Zero-point energy of ²⁴Mg¹²C from local energies

The ³Σ⁻ state of ²⁴Mg¹²C, not rotating and with electron spin ignored, is modelled in cm⁻¹ on the whole line by

H = −6.829 d²/dx² + V, V = 9810y² + 1200y³ + 200y⁴, y = 1 − e⁻ˣ < 1.

Here x = 1.8(r − 2.093) for a bond length r in Å, and the reduced mass 7.9983 u gives the kinetic coefficient K = 6.829. V was fitted to B3LYP/def2-TZVPP energies from 1.79 to 2.69 Å (rms error 3 cm⁻¹ about its unrounded minimum) and made to keep a single well outside that range; the rounded numbers define H.

Enclose the lowest eigenvalue E₀, and test the spectroscopic formulas for ²⁴Mg¹²C against it. All claims are about this model, not about experiment.

Bounds, including any figure marked "at least", are rounded outwards (lower ones down, upper ones up). Slacks and percentages come from the printed numbers.

Expanding, V = 9810(x² − 0.8777x³ + 0.4202x⁴ + …). Perturbation theory then gives levels Y₀₀ + ωₑ(v + ½) − ωₑxₑ(v + ½)², with ωₑ = 2√(6.829·9810) = 517.658150, ωₑxₑ = 5.558729 and Dunham's constant Y₀₀ = −0.074562.

A Morse curve D(y − η)² has levels (2v + 1)√(KD)(1 − η) − K(v + ½)². With D = 8029 and η = −0.0036, V minus that curve is about −0.1041 − 57.81y + 1781y² + 1200y³ + 200y⁴, which is at least −0.57 (lowest at y = 0.016). So

E₀ ≥ √(6.829·8029)·1.0036 − 6.829/4 − 0.57 ≥ 232.7.

For A = d/dx + W(y), H = K A†A + U with U = V − KW² + K(1 − y)dW/dy, so E₀ ≥ min U. A linear W repeats the Morse comparison. A term wy² in W would cancel the 1200y³ at w ≈ 2.32, and keeps U bounded below for |w| < √(200/6.829) = 5.41. Take

W = −0.4388 + 37.875y + 2.316y²,
U ≈ 257.3335 − 0.02663y − 4.059y² + 1.941y³ + 163.4y⁴.

U has minima 257.3085 at y = −0.114 and 257.3079 at y = 0.109, so E₀ ≥ 257.307. That removes 99.8% of the Morse bound's slack. It is still 0.058 under the best upper bound below, 257.364990. In an uncertified grid solution the discarded K⟨A†A⟩ accounts for 3.9×10⁻⁵ cm⁻¹, and the rest is the mean of U above the bound.

From above, take φ = exp(−37.49x − 37.9e⁻ˣ). Integrating by parts, 75.8⟨yⁿ⁺¹⟩ = (0.82 − n)⟨yⁿ⟩ + n⟨yⁿ⁻¹⟩, so ⟨y⟩ = 0.01082, ⟨y²⟩ = 0.01316692, ⟨y³⟩ = 8.05×10⁻⁵ and ⟨y⁴⟩ = 0.0005188. The kinetic energy is 6.829·37.49/2, and

E₀ ≤ ⟨H⟩ ≈ 128.0096 + 129.1675 + 0.0966 + 0.1038, at most 257.378.

The local energy Hφ/φ ≈ 257.67 − 46.59y + 0.7561y² + 1200y³ + 200y⁴ has variance σ² = 19.777. Also V ≥ 8060(y + 0.01)² − 5, which puts E₁ above 690.5. Temple's inequality, E₀ ≥ ⟨H⟩ − σ²/(E₁ − ⟨H⟩), then lowers ⟨H⟩ by 19.777/(690.5 − 257.378) ≈ 0.0457, to E₀ ≥ 257.331.

Now multiply φ by a polynomial F(y). Any positive ψ gives Barta's bound E₀ ≥ min Hψ/ψ, which is the factorization with W = −ψ′/ψ; a linear program chooses F for it. Temple's bound uses the F of lowest energy (Ritz's). Each slack is the distance below 257.364990, relative to the anharmonic shift |E₀ − ωₑ/2| = 1.46.

degree ≤ | Barta | slack | Temple | slack | Ritz (upper) | time
0 | −26855.0 | 1860000% | 257.331 | 2.3% | 257.378 | 200 ms
2 | −14919.1 | 1040000% | 257.335 | 2.1% | 257.377 | 300 ms
4 | −6606.3 | 470000% | 257.36482 | 0.012% | 257.365021 | 500 ms
6 | −1600.1 | 127000% | 257.364989 | 6.8×10⁻⁵% | 257.364990 | 900 ms
8 | 256.1 | 87% | 257.364989 | 6.8×10⁻⁵% | 257.364990 | 0.97 s

Barta's certificate for degree ≤ 6 is F = 1 + 4.486y + 8.6524y² + 8.5685y³ + 4.5652y⁴ + 1.2395y⁵ + 0.1358y⁶. Its local energy dips to −1592.80 at y = −4.349, −1600.05 at y = −2.338, −1598.96 at y = −1.265 and −1591.72 at y = −0.480, while φ has an rms width of 0.11 in y. Sturm's theorem shows that neither F nor (H + 1600.1)(Fφ)/φ has a root with y ≤ 1.

No Barta bound in the table passes Temple's for φ alone. For ²⁴Mg¹²C the best enclosure is 257.364989 ≤ E₀ ≤ 257.364990 cm⁻¹. Hence ωₑ/2 = 258.83 is too high by at least 1.4, ωₑ/2 − ωₑxₑ/4 = 257.4394 is too high by at least 0.074 and ωₑ/2 − ωₑxₑ/4 + Y₀₀ = 257.364831 is too low by at least 0.00015.

Gaps and ratios use the printed bounds unless stated. Intermediate decimals and uncertified values are each rounded from full precision, but the tested formulas use the printed constants. The final lower bound is the table's at degree 6, and the worked certificates are lower rungs.